The order of the low levels of two electrons on five charges 1/2 (regular pentagon, R = 3 bohr)

Two electrons move in the continuum around fixed point charges: X(1), X(2), X(3), X(4) and X(5) go round a regular pentagon of side R, where R = 3. In atomic units Ĥ = h₁ + h₂ + 1/r₁₂, with h = −∇²/2 − (1/2)/r_X(1) − (1/2)/r_X(2) − (1/2)/r_X(3) − (1/2)/r_X(4) − (1/2)/r_X(5). Energies omit the Coulomb energy among the centres, 5·(1/4)/3 + 5·(1/4)/4.854 ≈ 0.674. The point group is D5h, with X(1) at (2.55, 0, 0) and the others placed by symmetry. Levels are numbered 1¹A₁′, 2¹A₁′, … in each sector. How much of their order can be proved?

Bounds are rounded outwards (lower ones down, upper ones up). Gaps come from the printed numbers.

The states of h below −0.157 are counted by the eigenvalues above 1 of its Birman–Schwinger kernel. Expanding that in 1425 Sturmians, with a bound on the rest, shows that eigenvalue number 29 is at most 0.959, so there are only 28: 5×a₁′ + 4×e₁′ + 3×a₂″ + 3×e₂′ + 2×e₁″ + e₂″. Gaussian orbitals |i⟩ approximate those, and 2×e₂′ + 2×a₁′ + e₁″ + e₁′ more allow for correlation. Bounds on their residuals prove h ≥ Σ eᵢ|i⟩⟨i| − 0.157(1 − P), where P projects on all 38. These are the main ones used below, with their radius about the centre of charge and their e:

orbital | √⟨r²⟩ | e
1a₁′ | 2.68 | −0.7591
1e₁′ | 3.34 | −0.5880
1a₂″ | 3.97 | −0.4356
1e₂′ | 4.29 | −0.3862
2a₁′ | 5.4 | −0.3586

Without repulsion a configuration has its bare energy, the sum of its e. A state with an electron outside P is only known to lie above −0.7591 − 0.157 = −0.9161, a ceiling on every bound from these orbitals. Bazley's projection restores part of the repulsion: by Cauchy–Schwarz, 1/r₁₂ is at least the operator that is (Q r₁₂ Q)⁻¹ on a set Q of configurations and 0 elsewhere, so that replacement lowers every level. Here Q holds all 1444 products, and the true Ĥ in the same space gives upper bounds (23 s). Each gap is relative to the level's distance below the one-electron ion at −0.759.

level | leading configuration (uncertified) | its bare energy | lower | upper | gap
1¹A₁′ | (1a₁′)² 87% | −0.7591 − 0.7591 = −1.5182 | −1.218 | −1.212 | 1.3%
1³E₁′ | 1a₁′ 1e₁′ 96% | −0.7591 − 0.5880 = −1.3471 | −1.122 | −1.120 | 0.55%
1¹E₁′ | 1a₁′ 1e₁′ 82% | −0.7591 − 0.5880 = −1.3471 | −1.028 | −1.020 | 3.1%
1³A₂″ | 1a₁′ 1a₂″ 90% | −0.7591 − 0.4356 = −1.1947 | −0.980 | −0.975 | 2.3%
1¹E₂′ | (1e₁′)² 53% | −0.5880 − 0.5880 = −1.1760 | −0.977 | −0.975 | 0.93%
1¹A₂″ | 1a₁′ 1a₂″ 75% | −0.7591 − 0.4356 = −1.1947 | −0.952 | −0.946 | 3.2%
1³A₂′ | (1e₁′)² 95% | −0.5880 − 0.5880 = −1.1760 | −0.942 | −0.939 | 1.7%
1³A₁′ | 1a₁′ 2a₁′ 84% | −0.7591 − 0.3586 = −1.1177 | −0.940 | −0.937 | 1.7%
1³E₂′ | 1a₁′ 1e₂′ 86% | −0.7591 − 0.3862 = −1.1453 | −0.931 | −0.927 | 2.4%

The same calculation puts every other level at −0.921 or above, so exactly 2·1 + 2·2 + 3·3 + 2·6 = 27 states lie lower, counting each level's spin and spatial degeneracy. The proved order is 1¹A₁′ < 1³E₁′ < 1¹E₁′ < {1³A₂″, 1¹E₂′} < 1¹A₂″ < {1³A₂′, 1³A₁′} < 1³E₂′, with overlapping enclosures in braces. Repulsion puts 1³A₁′ below 1³E₂′, although 1a₁′ 2a₁′ starts 0.0276 above 1a₁′ 1e₂′.

Separate Temple–Lehmann bounds with correlated Gaussians narrow 1¹A₁′ to [−1.21378098, −1.21377144], 1³E₁′ to [−1.12031925, −1.12031221] and 1¹E₁′ to [−1.0225525, −1.0225148].

Where one configuration makes up at least half of both a triplet and a singlet of the same symmetry, the best of these enclosures test Hund's rule. The means are those of the pure configuration in each spin:

configuration | levels | ⟨r₁₂⟩ | ⟨1/r₁₂⟩ | singlet − triplet | lower level
1a₁′ 1e₁′ | 1³E₁′, 1¹E₁′ | 4.66, 3.24 | 0.243, 0.403 | [0.09775971, 0.09780445] | triplet
1a₁′ 1a₂″ | 1³A₂″, 1¹A₂″ | 4.79, 4.13 | 0.240, 0.308 | [0.023, 0.034] | triplet